Temple and Lehmann bounds for a donor with a Gaussian central cell in the g wave

In the continuum in three dimensions, H = −½∇² + V(r) in atomic units, with V(r) = −1/r − 2e^(−0.25r²). Bound the lowest level E with ℓ = 4, using N-term polynomials in r times r⁵ e^(−0.2r) or in r² times r⁵ e^(−0.0035r²) as reduced radial functions. Errors are relative to the binding energy.

Bounds are rounded outwards (lower ones down, upper ones up), and Temple's parameter ρ is rounded down. Errors and the gap come from the printed numbers.

Temple's bound, E ≥ ⟨H⟩ − σ²/(ρ − ⟨H⟩) with σ² = ⟨H²⟩ − ⟨H⟩², follows from (H − E)(H − ρ) ≥ 0. It needs a ρ above ⟨H⟩ and no higher than the rest of this sector's spectrum. Interval arithmetic shows V + 10/r² ≥ −0.011676 + 0.0031782192/sinh²(0.031r) − 0.0300199102 sech²(0.031r). That Pöschl–Teller potential, a constant plus ½[α²s(s − 1)/sinh²(αr) − α²b(b + 1) sech²(αr)] with α = 0.031, s = 3.12 and b = 7.42, adds ½[−α²(b − s − 2n)²] to that constant for n nodes. It therefore has its second level at −0.011676 + ½[−(0.031·2.3)²] ≈ −0.014218, so take ρ = −0.0143. For reference, node counting gives −0.0200002344 < E < −0.0200002342. The tables give the N-term Ritz upper bound, that state's variance and Temple bound, and Lehmann's lower bound. Brackets give errors from the middle of the node count's interval.

For u = r⁵ e^(−0.2r), Hu/u = −0.02 − 2e^(−0.25r²). ⟨e^(−0.25r²)⟩ ≈ 1.06770×10⁻⁷, so ⟨H⟩ ≈ −0.02000021354. The square is 0.0004 + 0.08e^(−0.25r²) + 4e^(−0.5r²), so ⟨H²⟩ ≈ 0.000400000000 + 0.000000008542 + 0.000000015553 ≈ 0.000400024095 and σ² ≈ 1.5553×10⁻⁸. Temple subtracts (1.5553×10⁻⁸)/0.0057002 ≈ 2.729×10⁻⁶.
With u normalized and ru added, the matrices of 1, H and H² are S ≈ [[1, 27.5], [27.5, 825]], H ≈ [[−0.0200002, −0.550001], [−0.550001, −16]] and G ≈ [[0.000400024, 0.0110003], [0.0110003, 0.314447]]. From the unrounded entries, Ritz's equation is λ² + 0.0327291735λ + 0.000254581918 ≈ 0. Lehmann's bound, the best Temple bound in the span, is the root below ρ of det(G − ρH − λ(H − ρS)), here λ² + 0.0252466098λ + 0.000104888837 ≈ 0.
N | Ritz | its σ² | its Temple bound | Lehmann
1 | −0.020000213 (0.00011%) | 1.56×10⁻⁸ | −0.0200030 (0.014%) | −0.0200030 (0.014%)
2 | −0.020000213 (0.00011%) | 1.56×10⁻⁸ | −0.0200030 (0.014%) | −0.0200030 (0.014%)
3 | −0.020000213 (0.00011%) | 1.56×10⁻⁸ | −0.0200030 (0.014%) | −0.0200030 (0.014%)
4 | −0.020000213 (0.00011%) | 1.55×10⁻⁸ | −0.0200030 (0.014%) | −0.0200030 (0.014%)
6 | −0.020000214 (0.00010%) | 1.54×10⁻⁸ | −0.0200030 (0.014%) | −0.0200029 (0.013%)
8 | −0.020000215 (0.000096%) | 1.50×10⁻⁸ | −0.0200029 (0.013%) | −0.0200028 (0.013%)
At N = 8 (1.9 s), the Ritz state's innermost 1% of probability carries over 99% of σ², and its outermost 1% carries under 1%. The node count's ρ = −0.01389 would take Lehmann's bound to −0.02000082 (0.0029%).

For u = r⁵ e^(−0.0035r²), Hu/u = −1/r + 0.0385 − 0.0000245r² − 2e^(−0.25r²). ⟨1/r⟩ = 64√70/(7875√π) ≈ 0.0383622, ⟨r²⟩ = 5500/7 ≈ 785.714 and ⟨e^(−0.25r²)⟩ ≈ 2.47404×10⁻⁹, so ⟨H⟩ ≈ −0.0191122. The square is 1/r² − 0.077/r + 0.00148225 + 0.000049r − 0.0000018865r² + 0.00000000060025r⁴ + 4e^(−0.25r²)/r − 0.154e^(−0.25r²) + 0.000098r²e^(−0.25r²) + 4e^(−0.5r²), so ⟨H²⟩ ≈ 0.0015555556 − 0.0029538893 + 0.0014822500 + 0.0013426770 − 0.0014822500 + 0.0004379375 + 0.0000000023 − 0.0000000004 + 5×10⁻¹² + 0.0000000002 ≈ 0.000382283 and σ² ≈ 0.000017007. Temple subtracts 0.000017007/0.0048122 ≈ 0.003534.
Adding r²u gives S ≈ [[1, 785.714], [785.714, 729592]], H ≈ [[−0.0191122, −15.0266], [−15.0266, −12978.1]] and G ≈ [[0.000382283, 0.298276], [0.298276, 249.789]]. From the unrounded entries, Ritz's equation is λ² + 0.0294807λ + 0.000198164 ≈ 0. Lehmann's is λ² + 0.0216542λ − 0.0000196329 ≈ 0.
N | Ritz | its σ² | its Temple bound | Lehmann
1 | −0.01911 (4.5%) | 0.0000170 | −0.0227 (13%) | −0.0227 (13%)
2 | −0.01911 (4.5%) | 0.0000170 | −0.0227 (13%) | −0.0226 (13%)
3 | −0.01978 (1.1%) | 8.19×10⁻⁶ | −0.0213 (6.5%) | −0.02082 (4.1%)
4 | −0.01979 (1.1%) | 7.98×10⁻⁶ | −0.0213 (6.5%) | −0.02081 (4.0%)
6 | −0.019932 (0.34%) | 4.40×10⁻⁶ | −0.02072 (3.6%) | −0.02041 (2.0%)
8 | −0.019972 (0.14%) | 2.61×10⁻⁶ | −0.02044 (2.2%) | −0.02024 (1.2%)
At N = 8 (90 ms), the Ritz state's innermost 1% of probability carries 63% of σ², and its outermost 1% carries 4%.

With ρ = −0.0143, the tables give at best −0.0200028 ≤ E ≤ −0.020000215, a gap of 0.013%.